Bounds from concavity in the extended Hubbard model of polypentalene ladder

An infinite chain of C3H units is modelled by one π orbital on each of the sites A, B, C (carbon). Each cell's bonds, with the far end's cell offset in brackets, are of three types:
  α: A–C, C–B(1), with t = 2.4
  β: B–A(1), with t = 2.4
  γ: A–B, with t = 2.2
Coordination numbers are 3 for A and B, and 2 for C.

  H = Σ_bonds [−t T_ij + V q_i q_j] + Σ_sites (U/2) q_i²,

with T_ij = Σ_σ (c†_iσ c_jσ + h.c.) and q_i = n_i − 1. Here V = 1 and U = 5. Energies are in eV. There is n = 1 electron per site, and e is the ground-state energy per site. What do energy bounds at other values of U prove about w = ⟨∂H/∂U⟩ per site, in any ground state at U = 5?

Bounds on e and w are rounded outwards (lower ones down, upper ones up). Gaps come from the printed numbers.

Here w = (1/3)⟨q_i² on A and B⟩ + (1/6)⟨q_i² on C⟩, averaged over equivalent terms. The ground state at U = 5 is a trial state at any other U, so e(U) ≤ e(5) + (U − 5)w. A lower bound at a larger U therefore limits w from below, and one at a smaller U from above.

Lower bounds come from Anderson's argument. In a symmetry-averaged state equivalent terms have equal means, so one cell of H − μ Σ q_i has the same mean as any cluster operator h with the same total coefficient for each type of term. That mean is at least the lowest level of h over all particle numbers. The equivalent sites are A ~ B. The coefficients are optimized on the sites B0 A1 B1 C1, and then on A0 B0 C0 A1 B1 C1 A2 B2, there with T_ij and S_i·S_j allowed on further pairs (S_i the spin at i), in 12 s a point. Sites are named by position, so B1 is site B of cell 1. Upper bounds are from matrix-product states of bond dimension up to 56. The gap between the two is given relative to the energy that the upper bound gains over uncorrelated sites, filled at random so as to minimize just the on-site terms. These have energy 0.

At U = 5, with sites numbered from 1 as listed, the coefficients on four sites, at μ = 0, round to
  h = −4.8 T_24 − 2.4 T_12 − 2.2 T_23 + 0.02 q_1² + 4.94 q_2² + 0.04 q_3² + 2.5 q_4² + 2 q_2 q_4 + q_1 q_2 + q_2 q_3.
With 0, 1, 2, … electrons the lowest levels are about 11.50, −1.17, −8.95, −9.115, −9.112, −9.115, −8.95, −1.17, 11.50. The proved minimum gives e ≥ −9.1147/3 ≥ −3.039. A separate certificate, not shown, has less rounded coefficients, and its own minimum over all particle numbers gives −3.038.

At U = 10, the coefficients on four sites, at μ = 0, round to
  h = −4.8 T_24 − 2.4 T_12 − 2.2 T_23 + 0.01 q_1² + 9.96 q_2² + 0.03 q_3² + 5 q_4² + 2 q_2 q_4 + q_1 q_2 + q_2 q_3.
The levels are about 19.00, 2.06, −6.32, −6.675, −6.677, −6.675, −6.32, 2.06, 19.00. The proved minimum gives e ≥ −6.6772/3 ≥ −2.226.

The table's other lower bounds, including all those on 8 sites, come from separate certificates that are not shown. Unless stated otherwise, what follows uses the better lower bound in each row.
U | lower bound, 4 sites | lower bound, 8 sites | upper bound | gap
0 | −4.248 | −3.832 | – | –
1.25 | −3.873 | −3.496 | – | –
2.5 | −3.565 | −3.190 | −2.891 | 10%
3.75 | −3.291 | −2.911 | – | –
5 | −3.038 | −2.656 | −2.359 | 13%
7.5 | −2.595 | −2.211 | – | –
10 | −2.226 | −1.849 | −1.594 | 16%
15 | −1.677 | −1.335 | – | –
20 | −1.314 | −1.015 | – | –

The chords from U = 5 are:
  to 0: w ≤ (−2.359 + 3.832)/5 ≤ 0.295
  to 1.25: w ≤ (−2.359 + 3.496)/3.75 ≤ 0.304
  to 2.5: w ≤ (−2.359 + 3.190)/2.5 ≤ 0.333
  to 3.75: w ≤ (−2.359 + 2.911)/1.25 ≤ 0.442
  to 7.5: w ≥ (−2.211 + 2.359)/2.5 ≥ 0.059
  to 10: w ≥ (−1.849 + 2.359)/5 ≥ 0.102
  to 15: w ≥ (−1.335 + 2.359)/10 ≥ 0.102
  to 20: w ≥ (−1.015 + 2.359)/15 ≥ 0.089
So 0.102 ≤ w ≤ 0.295, from U = 15 and 0. The trial state has 0.196 (uncertified). With four sites the range is 0.069 to 0.378. The short chord to 7.5 is not the best, and over so small a step the gap 0.297 amounts to 0.12 in w.

At U = 2.5 the best chords go to 10 and 0: w ≥ (−1.849 + 2.891)/7.5 ≥ 0.138 and w ≤ (−2.891 + 3.832)/2.5 ≤ 0.377, against 0.234 in the trial state.
At U = 10 the best chords go to 20 and 3.75: w ≥ (−1.015 + 1.594)/10 ≥ 0.057 and w ≤ (−1.594 + 2.911)/6.25 ≤ 0.211, against 0.114 in the trial state.
These two ranges overlap, so they do not prove that w changes at all. Concavity also fills in the table: e(6.25) is at least the average of −2.656 and −2.211, so at least −2.434, and at most −2.359 + 1.25 × (0.295) ≤ −1.990 eV.